A strict-correlation bound on the ground state of three electrons hopping on 10 sites of a simple cubic lattice

A finite lattice model has three spin-polarized electrons, at most one per site. The sites are A (0,1,0), B (1,1,0), C (1,0,1), D (2,0,1), E (0,1,1), F (1,1,1), G (2,1,1), H (0,1,2), J (1,1,2), K (2,1,2). The Coulomb pair energy 100/r is rounded to w = 100, 71, 58, 50, 45, 41, 35 at squared distances r² = 1, 2, 3, 4, 5, 6, 8. An attraction −w to each of B, E and H (−140 on the site itself) gives the rounded site energies v = A −250, B −256, C −200, D −144, E −311, F −271, G −166, H −285, J −221, K −140. With n_i counting the particles on site i, the Hamiltonian is Ĥ = T + Σ v_i n_i + W, where W is the total repulsion and T hops with amplitude −t = −50 along the bonds AB, AE, BF, CD, CF, DG, EF, EH, FG, FJ, GK, HJ, JK. E₀ is its lowest eigenvalue.

Bounds are rounded outwards (lower ones down, upper ones up). Gaps come from the printed numbers.

The pair energies are
    B  C   D   E   F   G   H   J   K
A 100 58  41 100  71  45  50  45  35
B     71  58  71 100  71  45  50  45
C        100  71 100  71  58  71  58
D             45  71 100  41  58  71
E                100  50 100  71  45
F                    100  71 100  71
G                         45  71 100
H                            100  50
J                                100

Upper bounds. Without hopping, the best configuration (list of occupied sites) is BEH, with repulsion 71 + 45 + 100 = 216 and site energy −852, so E₀ ≤ −636. A trial vector from diagonalizing 120 states gives E₀ ≤ −820.99, with ⟨n⟩ = A 0.48, B 0.35, C 0.14, D 0.09, E 0.38, F 0.40, G 0.19, H 0.66, J 0.22, K 0.08 (rounding makes them total 2.99). Gaps are relative to the 184.99 that hopping gains.

Lower bounds. For any potential u, Ĥ = (T + Σ (v_i + u_i) n_i) + (W − Σ u_i n_i). The first part describes free fermions, and is at least the sum of its lowest filled levels, which are rounded down here. The second is classical, and is at least its minimum over the 120 configurations.
1. Take u = 0. The filled levels sum to −406.11 − 319.91 − 306.54 = −1032.56. The classical minimum is 132, at ADH. So E₀ ≥ −900.56 (gap 43%).
2. Take u = −v, which leaves bare hopping. The filled levels sum to −144.35 − 80.91 − 63.05 = −288.31. The classical minimum is 216 − 852 = −636, at BEH. So E₀ ≥ −924.31 (gap 56%).
3. Take the mean field of the trial occupations, Σ_{j≠i} w_ij ⟨n_j⟩, rounded and shifted: u = (14, 35, 48, 11, 69, 68, 25, 0, 56, 14). The filled levels sum to −360.21 − 295.85 − 269.12 = −925.18. The classical minimum is 192 − 160 = 32, at BEJ. So E₀ ≥ −893.18 (gap 39%).
4. Maximize over u, which is Kohn–Sham theory with the strictly correlated functional, and round: u = (19, 29, 42, 10, 73, 70, 18, 44, 31, 0). The filled levels sum to −352.37 − 278.77 − 269.84 = −900.98. The classical minimum is 132 − 73 = 59, at ADH (tied with 9 others). So E₀ ≥ −841.98 (gap 11%).

Before u is rounded, mixtures of the free ground states and of the classical minima share one density, A 0.48, B 0.39, C 0.12, D 0.07, E 0.43, F 0.42, G 0.17, H 0.57, J 0.27, K 0.08 (uncertified). The determinant of the filled levels is itself a trial state, with energy at most −817.4. The gap of 20.99 has two sources: the trial vector lies 2.95 above step 4's sum of levels and 18.04 above its classical minimum. Eight of the vector's likeliest configurations are
configuration | repulsion W | Σu | W − Σu above its minimum | probability
AFH | 71 + 50 + 71 = 192 | 133 | 0 | 0.141
AGH | 45 + 50 + 45 = 140 | 81 | 0 | 0.057
BFH | 100 + 45 + 71 = 216 | 143 | 14 | 0.053
EFH | 100 + 100 + 71 = 271 | 187 | 25 | 0.048
ACH | 58 + 50 + 58 = 166 | 105 | 2 | 0.042
BGH | 71 + 45 + 45 = 161 | 91 | 11 | 0.035
AEF | 100 + 71 + 100 = 271 | 162 | 50 | 0.033
BEF | 71 + 100 + 100 = 271 | 172 | 40 | 0.032

Changing the hopping, with u optimized anew and each gap relative to that hopping's gain:
t | E₀ ≥, with u = 0 | E₀ ≥, best u | E₀ ≤ | gap
2 | −735.6 | −637.418 | −636.496 | 186%
5 | −738.4 | −642.79 | −638.99 | 127%
20 | −773.1 | −693.68 | −674.28 | 51%
50 | −900.6 | −841.98 | −820.99 | 11%
200 | −1717.5 | −1672.68 | −1652.82 | 2.0%